Borromean windows of ABCD and its parts, in Yukawa wells

Particles move in the three-dimensional continuum at zero total momentum, with H = Σkᵢpᵢ² + gΣxᵢⱼ v(rᵢⱼ), p = −i∇ and v(r) = −exp(−r)/r. Here k = ħ²/2m is 1/4 for A, 1 for B, 1/2 for C and 1/3 for D, and x is 1 for AB, 0.6 for AC, 0.47 for AD, 0.6 for BC, 1.1 for BD and 0.33 for CD. For ABC, ABD, ACD, BCD and ABCD, numbered as written, bound the critical g above which H has negative spectrum. Which can be bound while none of their parts is?

Bounds are rounded outwards (lower ones down, upper ones up), which can only narrow a proved window. The table's ratios come from the printed bounds, and are also rounded outwards.

Counting nodes at zero energy shows that p² + gv first binds at g₀ ∈ [1.6798, 1.6799]. So a pair binds at g₀(kᵢ + kⱼ)/x, which is in [2.099, 2.100] for AB, [2.099, 2.100] for AC, [2.084, 2.085] for AD, [4.199, 4.200] for BC, [2.036, 2.037] for BD and [4.241, 4.243] for CD.
If the kinetic energy T is at least Σaᵢⱼpᵢⱼ², with each pᵢⱼ conjugate to rᵢⱼ, then H ≥ 0 for g ≤ g₀ min(a/x). The naive shares (kᵢ + kⱼ)/(number of bodies − 1) drop each pair's overall motion, and Hall and Post's (kᵢ + kⱼ)(mᵢ + mⱼ)/Σm do not. Better still, take a simplex with squared edges Dᵢⱼ, put (Dⱼₗ − Dᵢₗ)/2Dᵢⱼ of each spectator's pₗ into pᵢⱼ, match T whenever pᵢ = −pⱼ and the rest vanish, and tune D until a is nearly proportional to x. Shares and their equations are exact rationals, used unrounded, and decimals of a/x are rounded down. In the other direction, a trial state has negative energy above g = ⟨T⟩/⟨−Σxv⟩.

ABC. For AB, AC and BC, the naive a/x = (5/8, 5/8, 5/4) gives 1.049, and Hall and Post's (25/28, 15/14, 15/14) gives 1.499. Edges D₁₂ = 40, D₁₃ = 31 and D₂₃ = 53 give p₁₂ = (p₁ − p₂)/2 + (11/40)p₃, p₁₃ = (p₁ − p₃)/2 + (13/62)p₂ and p₂₃ = (p₂ − p₃)/2 − (9/106)p₁. Matching needs
a₁₂ + 0.0843 a₁₃ + 0.3421 a₂₃ ≈ 1.25
0.0506 a₁₂ + a₁₃ + 0.1723 a₂₃ ≈ 0.75
0.6006 a₁₂ + 0.5036 a₁₃ + a₂₃ ≈ 1.5
so T ≈ 0.9934 p₁₂² + 0.5958 p₁₃² + 0.6033 p₂₃². Now a/x ≥ (0.9933, 0.9929, 1.005), and nothing binds up to 1.667. A Gaussian with ⟨r²⟩ ≈ (4.08, 3.32, 5.48) has ⟨T⟩ ≤ 1.200 and ⟨Σxv⟩ ≤ −0.4432, so its energy is negative from g = 2.708.

ABD. For AB, AD and BD, the naive a/x = (5/8, 0.6205, 20/33) gives 1.018, and Hall and Post's (25/32, 1.085, 20/33) gives 1.018. Edges D₁₂ = 62, D₁₃ = 44 and D₂₃ = 64 give p₁₂ = (p₁ − p₂)/2 + (5/31)p₃, p₁₃ = (p₁ − p₃)/2 + (1/44)p₂ and p₂₃ = (p₂ − p₃)/2 − (9/64)p₁. Matching needs
a₁₂ + 0.2278 a₁₃ + 0.4104 a₂₃ ≈ 1.25
0.1147 a₁₂ + a₁₃ + 0.1292 a₂₃ ≈ 0.5833
0.4373 a₁₂ + 0.2732 a₁₃ + a₂₃ ≈ 1.333
so T ≈ 0.8033 p₁₂² + 0.3777 p₁₃² + 0.8789 p₂₃². Now a/x ≥ (0.8032, 0.8035, 0.7989), and nothing binds up to 1.341. A Gaussian with ⟨r²⟩ ≈ (4.30, 3.15, 4.43) has ⟨T⟩ ≤ 1.137 and ⟨Σxv⟩ ≤ −0.5222, so its energy is negative from g = 2.178.

ACD. For AC, AD and CD, the naive a/x = (5/8, 0.6205, 1.262) gives 1.042, and Hall and Post's (5/6, 0.9653, 1.402) gives 1.399. Edges D₁₂ = 36, D₁₃ = 31 and D₂₃ = 46 give p₁₂ = (p₁ − p₂)/2 + (5/24)p₃, p₁₃ = (p₁ − p₃)/2 + (5/31)p₂ and p₂₃ = (p₂ − p₃)/2 − (5/92)p₁. Matching needs
a₁₂ + 0.1147 a₁₃ + 0.3073 a₂₃ ≈ 0.75
0.0851 a₁₂ + a₁₃ + 0.1986 a₂₃ ≈ 0.5833
0.5017 a₁₂ + 0.4373 a₁₃ + a₂₃ ≈ 0.8333
so T ≈ 0.5948 p₁₂² + 0.4671 p₁₃² + 0.3306 p₂₃². Now a/x ≥ (0.9913, 0.9937, 1.001), and nothing binds up to 1.665. A Gaussian with ⟨r²⟩ ≈ (4.04, 3.59, 5.20) has ⟨T⟩ ≤ 0.7675 and ⟨Σxv⟩ ≤ −0.2843, so its energy is negative from g = 2.700.

BCD. For BC, BD and CD, the naive a/x = (5/4, 20/33, 1.262) gives 1.018, and Hall and Post's (5/4, 0.8080, 2.104) gives 1.357. Edges D₁₂ = 75, D₁₃ = 35 and D₂₃ = 63 give p₁₂ = (p₁ − p₂)/2 + (14/75)p₃, p₁₃ = (p₁ − p₃)/2 − (6/35)p₂ and p₂₃ = (p₂ − p₃)/2 − (20/63)p₁. Matching needs
a₁₂ + 0.4508 a₁₃ + 0.6682 a₂₃ ≈ 1.5
0.0982 a₁₂ + a₁₃ + 0.0333 a₂₃ ≈ 1.333
0.4715 a₁₂ + 0.1080 a₁₃ + a₂₃ ≈ 0.8333
so T ≈ 0.6839 p₁₂² + 1.254 p₁₃² + 0.3755 p₂₃². Now a/x ≥ (1.139, 1.139, 1.137), and nothing binds up to 1.909. A Gaussian with ⟨r²⟩ ≈ (6.28, 3.38, 5.19) has ⟨T⟩ ≤ 1.244 and ⟨Σxv⟩ ≤ −0.4000, so its energy is negative from g = 3.110.

ABCD. For AB, AC, AD, BC, BD and CD, the naive a/x = (5/12, 5/12, 0.4137, 5/6, 0.4040, 0.8417) gives 0.678, and Hall and Post's (5/8, 3/4, 0.8687, 3/4, 16/33, 1.262) gives 0.814. Edges D₁₂ = 109, D₁₃ = 113, D₁₄ = 77, D₂₃ = 163, D₂₄ = 115 and D₃₄ = 130 give p₁₂ = (p₁ − p₂)/2 + (25/109)p₃ + (19/109)p₄, p₁₃ = (p₁ − p₃)/2 + (27/113)p₂ + (53/226)p₄, p₁₄ = (p₁ − p₄)/2 + (3/77)p₂ + (17/154)p₃, p₂₃ = (p₂ − p₃)/2 + (2/163)p₁ + (15/326)p₄, p₂₄ = (p₂ − p₄)/2 − (16/115)p₁ − (33/230)p₃ and p₃₄ = (p₃ − p₄)/2 − (9/65)p₁ − (12/65)p₂. Matching needs
a₁₂ + 0.0682 a₁₃ + 0.2126 a₁₄ + 0.2379 a₂₃ + 0.4085 a₂₄ + 0.0021 a₃₄ ≈ 1.25
0.0732 a₁₂ + a₁₃ + 0.1518 a₁₄ + 0.2624 a₂₃ + (1.9×10⁻⁵) a₂₄ + 0.4076 a₃₄ ≈ 0.75
0.1061 a₁₂ + 0.0705 a₁₃ + a₁₄ + 0.0011 a₂₃ + 0.1302 a₂₄ + 0.1307 a₃₄ ≈ 0.5833
0.5320 a₁₂ + 0.5460 a₁₃ + 0.0051 a₁₄ + a₂₃ + 0.4141 a₂₄ + 0.4687 a₃₄ ≈ 1.5
0.4547 a₁₂ + (2.0×10⁻⁵) a₁₃ + 0.2905 a₁₄ + 0.2061 a₂₃ + a₂₄ + 0.0995 a₃₄ ≈ 1.333
0.0030 a₁₂ + 0.5395 a₁₃ + 0.3726 a₁₄ + 0.2981 a₂₃ + 0.1271 a₂₄ + a₃₄ ≈ 0.8333
so T ≈ 0.7190 p₁₂² + 0.4330 p₁₃² + 0.3416 p₁₄² + 0.4392 p₂₃² + 0.7929 p₂₄² + 0.2386 p₃₄². Now a/x ≥ (0.7189, 0.7215, 0.7268, 0.7320, 0.7208, 0.7229), and nothing binds up to 1.207. A Gaussian with ⟨r²⟩ ≈ (3.97, 4.04, 2.90, 5.82, 4.19, 4.69) has ⟨T⟩ ≤ 1.624 and ⟨Σxv⟩ ≤ −0.8262, so its energy is negative from g = 1.966.

Sums of correlated Gaussians (their number and time in brackets) give upper bounds. A cluster also has negative spectrum once any part of it does, which gives the better upper bound 2.037 for BCD (from BD). The last column is the critical g relative to the g at which one of the cluster's pairs first binds, so it is at most 1.
cluster | critical g ≥ | ≤, small basis | ≤, large basis | ratio
ABC | 1.667 | 2.047 (8, 0.08 s) | 1.977 (32, 0.5 s) | [0.793, 0.942]
ABD | 1.341 | 1.690 (8, 0.09 s) | 1.642 (32, 0.4 s) | [0.658, 0.807]
ACD | 1.665 | 2.042 (8, 0.08 s) | 1.971 (32, 0.5 s) | [0.798, 0.946]
BCD | 1.909 | 2.054 (8, 0.2 s) | 2.041 (32, 0.8 s) | [0.937, 1.000]
ABCD | 1.207 | 1.618 (10, 0.1 s) | 1.566 (48, 1.9 s) | [0.592, 0.770]
ABC is bound with no bound part for 1.977 < g ≤ 2.099. ABD is bound with no bound part for 1.642 < g ≤ 2.036. ACD is bound with no bound part for 1.971 < g ≤ 2.084. For BCD no window below the pair's 2.036 is proved. ABCD has negative spectrum before any pair does, but ABD is only excluded up to 1.341, so which of them binds first is undecided.